Ground state of 5 logarithmic charges on the interval (−1, 2) beside 3 fixed charges

5 classical unit charges move on the interval (−1, 2), with the pair energy −ln|x − x′|. Each also has the energy U(x) = −5 ln|x + 1| − (1/2) ln|x| − (3/2) ln|x − 2|, from a charge 5 fixed at −1, a charge 1/2 fixed at 0 and a charge 3/2 fixed at 2. Find the lowest energy E₀, and how many charges lie on each side of 0.

Bounds, including the cost of any other n, are rounded outwards (lower ones down, upper ones up). Gaps come from the printed bounds.

With the order fixed, and the number n of charges left of 0, every term is convex, so the energy lies above its tangent plane and a stationary point is that sector's minimum. Following Stieltjes, let y = Π(x − x_i). The force on x_i from the other mobile charges is y″/(2y′), and must equal U′ = −5/(x + 1) − (1/2)/x − (3/2)/(x − 2). So (x³ − x² − 2x)y″ + (14x² − 18x − 2)y′ vanishes at all 5 zeros of y, and is a multiple of y. The leading power fixes the factor as 90x + λ, with λ still free.

Moving 90xy to the left leaves a tridiagonal eigenvalue problem for λ:
1 ↦ −90x
x ↦ −76x² − 18x − 2
x² ↦ −60x³ − 38x² − 8x
x³ ↦ −42x⁴ − 60x³ − 18x²
x⁴ ↦ −22x⁵ − 84x⁴ − 32x³
x⁵ ↦ −110x⁵ − 50x⁴
The leading minors of λ minus this matrix, by the three-term recursion, are
λ
λ² + 18λ − 180
λ³ + 56λ² − 104λ − 6840
λ⁴ + 116λ³ + 2176λ² − 32520λ − 216000
λ⁵ + 200λ⁴ + 10576λ³ + 75000λ² − 2807904λ − 8951040
λ⁶ + 310λ⁵ + 31476λ⁴ + 1110760λ³ + 3048496λ² − 282048480λ − 747014400

The last has 6 real roots. Each gives a y with a different n, as isolating its zeros in interval arithmetic shows, so every sector is covered. Σx and E use the unrounded zeros.
λ | Σx | zeros | n | E, at least
−140.073 | −1.367 | −0.607, −0.407, −0.233, −0.099, −0.019 | 5 | 21.4171
−96.17 | 0.629 | −0.54, −0.317, −0.138, −0.027, 1.652 | 4 | 7.6175
−58.153 | 2.357 | −0.455, −0.207, −0.043, 1.315, 1.747 | 3 | −1.8842
−26.562 | 3.793 | −0.345, −0.079, 0.972, 1.452, 1.792 | 2 | −7.6969
−2.64 | 4.88 | −0.199, 0.626, 1.117, 1.52, 1.817 | 1 | −10.4133
13.597 | 5.618 | 0.291, 0.753, 1.188, 1.556, 1.83 | 0 | −10.759541
Each sector attains its E, so −10.759541 ≤ E₀ ≤ −10.759540, with n = 0. Any other n costs at least 0.34 more. For n = 0, y ≈ x⁵ − 5.618x⁴ + 11.86x³ − 11.56x² + 5.036x − 0.7408.

Cluster bounds, for comparison. Averaging over all subsets of m charges, E is 20/(m(m − 1)) times the mean energy of a subset in the weaker field tU, with t = (m − 1)/4. The same equation gives a subset's minimum. The last column is the gap per pair, relative to the unit coupling.
m | t | best positions | minimum | factor | lower bound | gap
2 | 1/4 | 0.508, 1.723 | −1.61238 | 10 | −16.124 | 54%
3 | 1/2 | 0.39, 1.188, 1.782 | −3.93351 | 10/3 | −13.112 | 24%
4 | 3/4 | 0.329, 0.915, 1.434, 1.812 | −6.99471 | 5/3 | −11.658 | 9.0%